Three different atoms in a one-dimensional trap

Atoms A, B and C of masses 1, 3 and 2 move on a continuous line, each in a harmonic trap with ħ = ω = 1. Pairs repel by gδ(x − x′), with g(AB) = 5, g(AC) = 0.5 and g(BC) = 10. E is the lowest level of even parity of the internal motion, without the centre of mass's ½.

Bounds are rounded outwards (lower ones down, upper ones up). Gaps come from the printed numbers.

In mass-scaled coordinates this is a plane oscillator, where a pair of reduced mass μ makes a δ line of strength γ = g√μ: 5√(3/4) = 4.3301 for AB, 0.5√(2/3) = 0.40825 for AC and 10√(6/5) = 10.954 for BC. Each ordering fills a wedge of angle φ, with cos²φ = (3/4) × (2/3)/1² = 1/2 (45.00°) for BAC, cos²φ = (3/4) × (6/5)/3² = 1/10 (71.57°) for ABC and cos²φ = (2/3) × (6/5)/2² = 1/5 (63.43°) for ACB. Free levels are 1, 3, 3, 3, 5, 5, 5, 5, …, and hard cores on all three pairs give 1 + 180°/71.57° in ABC, so 1 ≤ E ≤ 3.516.

In the free state with (0, 0) quanta along and across AB, √π V = 4.3301 + 0.40825 + 10.954 ≈ 15.692, so first order estimates 1 + 15.692/√π = 9.853, beyond even the hard-core value.

Weinstein weakens each line by letting it act on only n Hermite modes. With G their free resolvent, each negative eigenvalue of 1/γ + G(ε) is a level lifted above ε. Take ε = 2.32 and the mode exp(−x²/2), which leaves 1.82 for the motion across. On one line G = Γ(−0.66)/2Γ(−0.16) = 0.2835. Between lines √π G = Σⱼ C(2j, j) 4⁻ʲ cos²ʲφ/(2j + 1 − ε):
AB and AC: −1/1.32 + (1/4)/0.68 + (3/32)/2.68 + (5/128)/4.68 + (35/2048)/6.68 + …, so the whole series gives G = −0.1933
AB and BC: −1/1.32 + (1/20)/0.68 + (3/800)/2.68 + (1/3200)/4.68 + 2.73×10⁻⁵/6.68 + …, so G = −0.3851
AC and BC: −1/1.32 + (1/10)/0.68 + (3/200)/2.68 + (1/400)/4.68 + (7/16000)/6.68 + …, so G = −0.3409.
On AB, AC and BC, 1/γ + G = [[0.2309 + 0.2835, −0.1933, −0.3851], [−0.1933, 2.4495 + 0.2835, −0.3409], [−0.3851, −0.3409, 0.0913 + 0.2835]], with eigenvalues −0.0013, 0.834 and 2.79. Of one free level under 2.32, none can stay, so E ≥ 2.32. At 2.37, [[0.565, −0.161, −0.366], [−0.161, 2.784, −0.319], [−0.366, −0.319, 0.426]] lifts zero of one, too few.

Rayleigh–Ritz with polynomials in each wedge's polar coordinates gives upper bounds. Gaps are relative to the shift from 1, about 1.74.
n | trial functions | lower | upper | gap | time
1 | 7 | 2.32 | 2.90 | 33% | 0.13 s
2 | 19 | 2.704 | 2.740 | 2.1% | 0.15 s
4 | 61 | 2.7330 | 2.7385 | 0.32% | 0.17 s
8 | 127 | 2.7371 | 2.7384 | 0.075% | 0.26 s
16 | 271 | 2.73801 | 2.73837 | 0.021% | 0.52 s
32 | 433 | 2.73826 | 2.73837 | 0.0063% | 1.2 s
So 2.73826 ≤ E ≤ 2.73837. Eight modes give 2.055 without AB (whose trial ⟨V⟩ is 0.125), 2.494 without AC (whose trial ⟨V⟩ is 0.205) and 1.887 without BC (whose trial ⟨V⟩ is 0.072).

The same methods enclose the other low levels of this symmetry.
level | free | bounds (lower at n = 8) | all cores hard
second | 3 | [3.332358, 3.332458] | 1 + 180°/63.43° ≈ 3.838 in ACB
third | 3 | [4.188605, 4.188643] | 1 + 180°/45.00° ≈ 5.000 in BAC
fourth | 3 | [4.6617, 4.6659] | 3 + 180°/71.57° ≈ 5.515 in ABC
fifth | 5 | [5.30333, 5.30365] | 3 + 180°/63.43° ≈ 5.838 in ACB
sixth | 5 | [5.722826, 5.722828] | 1 + 360°/71.57° ≈ 6.030 in ABC

Scaling all couplings:
g(AB), g(AC), g(BC) | lower at n = 16 | upper
0.5, 0.05, 1 | 1.638242 | 1.638313
2.5, 0.25, 5 | 2.44307 | 2.44346
10, 1, 20 | 3.01651 | 3.01677
50, 5, 100 | 3.489431 | 3.489456